The monomer–dimer gas on a two-dimensional net with coordination 4, 5 and 6

The infinite net has sites A, B, C and D in each cell (r₁,r₂). The bonds are A–B, A–B(1,0), A–C, A–C(0,−1), A–D, A–D(0,−1), B–C, B–D(−1,0), C–D, C–D(−1,0) and their translates, where a bare letter means cell 0. Dimers cover bonds, no two sharing a site, with activity z = 1. Bound the pressure p = lim (ln Z)/N per site.

Bounds are rounded outwards (lower ones down, upper ones up). Gaps and percentages come from the printed numbers.

By Heilmann–Lieb the matching polynomial's roots are real, with squares x ≤ 4(6 − 1) = 20. So p is the mean of g(x) = ½ ln(1 + x), whose derivatives alternate in sign. By Godsil, ⟨xᵏ⟩ counts closed walks of length 2k on the tree of self-avoiding paths.

From A, the paths of 1, 2, … steps number 6, 22, 82, 294, 1042, and the closed walks of 2, 4, … steps 6, 6² + 2×3 + 4×4 = 58, 6³ + 2×6×22 + 2×3² + 4×4² + 82 = 644, then 7662 and 95070.
From B, the paths of 1, 2, … steps number 4, 18, 68, 248, 884, and the closed walks of 2, 4, … steps 4, 4² + 2×5 + 2×4 = 34, 4³ + 2×4×18 + 2×5² + 2×4² + 68 = 358, then 4150 and 50746.
From C or D, the paths of 1, 2, … steps number 5, 21, 76, 274, 985, and the closed walks of 2, 4, … steps 5, 5² + 2×5 + 3 + 2×4 = 46, 5³ + 2×5×21 + 2×5² + 3² + 2×4² + 76 = 502, then 5930 and 73322.
With five rings of 3 bonds per cell, the mean first departs from that on the tree of all non-reversing paths at k = 3: 509 − 6×5/4 = 1003/2.

For k = 0, 1, …, the moments mₖ = ⟨xᵏ⟩ begin 1, 5, 46, 1003/2, 5918, 73115, 1861793/2, 12107562. The means of (20 − x)xᵏ begin 15, 54, 837/2, 4112, 45245, 1062807/2.

A Gauss, Radau or Lobatto rule replaces the spectrum by a few weighted nodes with the same moments up to order K, fixing none, one or both ends of x's range as nodes. The others are the roots of a polynomial that is orthogonal under the weight which vanishes at those ends. The rule integrates a Hermite interpolant of g, whose remainder has one sign, so rules with a node at 0 give lower bounds and the others upper bounds.
K = 1: Lobatto gives (3/4) g(0) + (1/4) g(20), so p ≥ 0.380.
   Gauss gives g(5), so p ≤ 0.896.
K = 2: Radau gives (21/46) g(0) + (25/46) g(46/5), so p ≥ 0.631.
   Radau gives (75/82) g(18/5) + (7/82) g(20) ≈ 0.698 + 0.130, so p ≤ 0.828.
K = 3: Lobatto gives (249/620) g(0) + (864/1519) g(31/4) + (29/980) g(20) ≈ 0 + 0.6169 + 0.0450, so p ≥ 0.661.
   Gauss, from the roots of 14x² − 181x + 261, gives 0.6522 g(1.653) + 0.3478 g(11.28) ≈ 0.3182 + 0.4361, so p ≤ 0.755.
K = 4: Radau, from the roots of 1566x² − 26084x + 82903, gives 0.29576 g(0) + 0.4589 g(4.276) + 0.24538 g(12.38) ≈ 0 + 0.3816 + 0.3182, so p ≥ 0.699.
   Radau, from the roots of 4482x² − 52108x + 62541, gives 0.602253 g(1.35910) + 0.38770 g(10.27) + 0.010051 g(20) ≈ 0.2585 + 0.4695 + 0.0153, so p ≤ 0.744.
K = 5: Lobatto, from the roots of 187623x² − 2889432x + 8105954, gives 0.2719 g(0) + 0.4431 g(3.689) + 0.2816 g(11.71) + 0.003368 g(20) ≈ 0 + 0.342 + 0.358 + 0.005, so p ≥ 0.705.
   Gauss, from the roots of 49038x³ − 1000122x² + 4966144x − 3417665, gives 0.4773 g(0.8173) + 0.3393 g(6.541) + 0.1834 g(13.04) ≈ 0.143 + 0.343 + 0.242, so p ≤ 0.728.

Gaps are relative to the last row's midpoint, p ≈ 0.718, and some odd K are skipped.
K | p ≥ | p ≤ | gap/p
6 | 0.713 | 0.725 | 1.7%
7 | 0.7149 | 0.7209 | 0.84%
8 | 0.7170 | 0.7203 | 0.46%
10 | 0.71802 | 0.71895 | 0.13%
12 | 0.71829 | 0.71858 | 0.040%
These rules and 12 exact moments took 1 s. The Mayer series begins 5/2 − 23/2 + 1003/12 − 2959/4 ≈ −665.2, with growing terms. Over a range of z, K = 8 gives:
z | p ≥ | p ≤
1/4 | 0.341164 | 0.341205
1/2 | 0.51031 | 0.51081
1 | 0.7170 | 0.7203
2 | 0.953 | 0.967
4 | 1.211 | 1.245
10 | 1.571 | 1.650

The covered share of the sites is ρ = ⟨zx/(1 + zx)⟩. Its derivatives in x alternate too, and the rules without the top node are Padé approximants. These are the first few.
ρ ≤ 5z/(1 + 5z) ≤ 0.8334
ρ ≥ 25z/(5 + 46z) ≥ 0.4901
ρ ≤ (70z + 261z²)/(14 + 181z + 261z²) ≤ 0.7259
ρ ≥ (7830z + 58384z²)/(1566 + 26084z + 82903z²) ≥ 0.5989
ρ ≤ (245190z + 2744862z² + 3417665z³)/(49038 + 1000122z + 4966144z² + 3417665z³) ≤ 0.6793
K = 12 gives 0.6497 ≤ ρ ≤ 0.6517. The Bethe approximation, which ignores rings, gives p ≈ 0.7223, and that lies 0.52% of p above the upper bound.